Particular solutions in a convex quadrilateral

The vertices are A(0, 0), B(3, 0), C(3, 2) and D(0, 1), anticlockwise. Enclose the lowest eigenvalues of the continuum −∇² with hard walls.

Bounds are rounded outwards (lower ones down, upper ones up), and the relative error ε is rounded up.

In polar coordinates about a corner, with θ = 0 on the next side and continuous across the polygon, write [ν] = J_ν(2.35r) sin νθ. If ν is a multiple of 180°/angle, this vanishes on both adjacent sides. The sum u of the terms below solves −∇²u = 2.35²u exactly, and is fitted to be small on the walls. Every fit starts from an accurate finite-element estimate of the level.

corner | angle | terms | r, θ at (2, 0.8) | value there
A | 90° | 1.41[2] − 0.4[4] + 0.49[6] | 2.154, 21.8° | −0.0820
B | 90° | 3.61[2] − 0.26[4] + 1.53[6] | 1.281, 51.3° | 1.7133
C | 71.57° | −1.15[2.515] − 1.59[5.030] | 1.562, 31.8° | −0.5684
D | 108.43° | 0.35[1.660] + 0.27[3.320] + 0.25[4.980] | 2.010, 84.3° | −0.0642

side | u at its midpoint, corner by corner | proved bound on its size along the side
AB | −0.0199 + 0.0056 = −0.0143 | 0.015
BC | −0.060 + 0.062 = 0.002 | 0.025
CD | 0.009 − 0.011 = −0.002 | 0.025
DA | 0.1269 − 0.1188 = 0.0081 | 0.012

On the disc of radius 0.8 about (2, 0.8), the angular mean of u is 0.9987 J₀(2.35r), whose square integrates to 0.9987²π×0.8²(J₀² + J₁²), with J₀ = 0.2934 and J₁ = 0.5816 at the rim. So ‖u‖ ≥ 0.922. Then ε = (wall maximum)√area/‖u‖ ≤ 0.025√4.5/0.922 ≤ 0.058, and Moler–Payne puts a level between 2.35²/(1 ± ε), in [5.21, 5.87]. It is λ₁, since finite elements prove λ₂ ≥ 9.26. Longer sums, with the wavenumber refitted, give:

terms | relative error ε | lower | upper | time
16 | 0.0037 | 5.466 | 5.507 | 0.2 s
24 | 4.6×10⁻⁵ | 5.48577 | 5.48628 | 0.2 s
32 | 1.2×10⁻⁶ | 5.486018 | 5.486033 | 0.3 s
40 | 1.7×10⁻⁷ | 5.4860245 | 5.4860265 | 0.4 s

With one corner left out and all 32 terms placed at the others, ε is 0.0016 without D (ν = 1.660), 0.00055 without C (ν = 2.515), 9.9×10⁻⁶ without A (ν = 2) and 7.4×10⁻⁶ without B (ν = 2).

Higher levels are enclosed in the same way, and numbered by finite-element bounds on their neighbours.

level | the one before ≤ | the next ≥ | ε, 40 terms | enclosure
2 | 5.49 | 14.5 | 4.6×10⁻⁶ | 9.337307 to 9.337393
3 | 9.34 | 16.5 | 4.5×10⁻⁵ | 14.7189 to 14.7203
4 | 14.8 | 21.6 | 1.3×10⁻⁶ | 16.769488 to 16.769533